Relaxation rate of a birth–death process with stimulated and spontaneous emission

A count n = 0, 1, 2, … rises by one at rate b(n) = 2n²/(n² + 9) + 2(n + 1) (cooperative self-activation + stimulated and spontaneous emission) and falls by one at rate d(n) = 3 min(n, 2) + 4 max(n − 2, 0) (service + impatience). Bound the generator's gap Δ, with no cut-off on n.

Bounds are rounded outwards (lower ones down, upper ones up), and the constant B in Hardy's inequality is rounded up. Percentages come from the printed bounds.

For any observable f, the differences f(n+1) − f(n) decay under a tridiagonal matrix whose row n is −d(n), a(n) = b(n) + d(n+1), −b(n+1). Constants drop out, so its lowest level is Δ. A positive trial vector with successive ratios v(n) gives Chen's Barta-type bound Δ ≥ inf κ(n), κ = a(n) − d(n)/v(n−1) − b(n+1)v(n).
With v = 1, κ = (2n⁴ + 4n³ + 38n² + 162)/[(n² + 9)(n² + 2n + 10)] for n ≥ 2, and runs 0.8, 38/65, 21/13, 1.72, 1.81, 159/85, …. Its least value is at n = 1, so Δ ≥ 38/65.

From π(n+1)/π(n) = b(n)/d(n+1), the equilibrium π runs 0.339, 0.226, 0.158, 0.105, 0.067, 0.042, 0.026, 0.015, 0.0091, 0.0053, 0.0030, …, with median 1. Hardy's inequality gives Δ ≥ 1/(4B), where B is the largest product of a tail's probability and the resistance Σ1/(πb) between it and the median. From the unrounded π, the largest on each side are 1/b(0) = 1/2 for n = 0 and 0.277 × 2.01 for n ≥ 3. So Δ ≥ 1/(4 × 0.557) ≥ 0.448.

To force κ ≥ x, take p(n) = b(n+1)v(n) from the pivots p(n) = a(n) − x − b(n)d(n)/p(n−1). Long values of b, d and a are shown to five digits, but used unrounded:
n | b | d | a | p at x = 1.36, rounded down | at 1.37, up
0 | 2 | 0 | 5 | 3.64 | 3.63
1 | 4.2 | 3 | 10.2 | 5.378 | 5.359
2 | 86/13 | 6 | 216/13 | 7.874 | 7.839
3 | 9 | 10 | 23 | 10.2 | 10.15
4 | 11.28 | 14 | 29.28 | 12.43 | 12.36
5 | 229/17 | 18 | 603/17 | 14.6 | 14.49
6 | 15.6 | 22 | 41.6 | 16.73 | 16.55
7 | 513/29 | 26 | 1383/29 | 18.83 | 18.53
8 | 1442/73 | 30 | 3924/73 | 20.92 | 20.41
9 | 21.8 | 34 | 59.8 | 23 | 22.12
10 | 2598/109 | 38 | 7176/109 | 25.09 | 23.52
11 | 1681/65 | 42 | 4671/65 | 27.21 | 24.32
12 | 474/17 | 46 | 1324/17 | 29.38 | 23.78
13 | 2661/89 | 50 | 7467/89 | 31.65 | 19.67
14 | 6542/205 | 54 | 89.912 | 34.1 | 0.9338
15 | 441/13 | 58 | 1247/13 | – | −2012
As p(14) ≥ b(15), continue with v = 1. Then κ(15 + j) − 1.36 ≥ (16j⁴ + 992j³ + 23344j² + 246108j + 978210)/[25(j² + 32j + 265)(j² + 30j + 234)] ≥ 0, so Δ ≥ 1.36. The pivot −2012 shows that a finite block has a level at or below 1.37, so Δ ≤ 1.37.

The same two tests, with x optimized:
pivots kept | tail v | Δ ≥ | Δ ≤ | width over the best upper bound | seconds
4 | 1 | 1.16 | 2.06 | 66% | 0.1
7 | 1 | 1.326 | 1.57 | 18% | 0.1
11 | 1 | 1.3594 | 1.400 | 3.0% | 0.1
15 | 1 | 1.36280 | 1.3685 | 0.42% | 0.1
19 | 1 | 1.36312 | 1.36382 | 0.051% | 0.1
22 | 1 | 1.36314 | 1.36328 | 0.010% | 0.1
26 | 1 | 1.36315 | 1.36317 | 0.0015% | 0.1

So 1.36315 ≤ Δ ≤ 1.36317, a width of 0.0015% of the upper bound. Hardy reaches 33% of that bound, and v = 1 reaches 43%. The test function n has ⟨b⟩/Var n ≈ 6.10/4.30, about 1.04 times that bound (uncertified).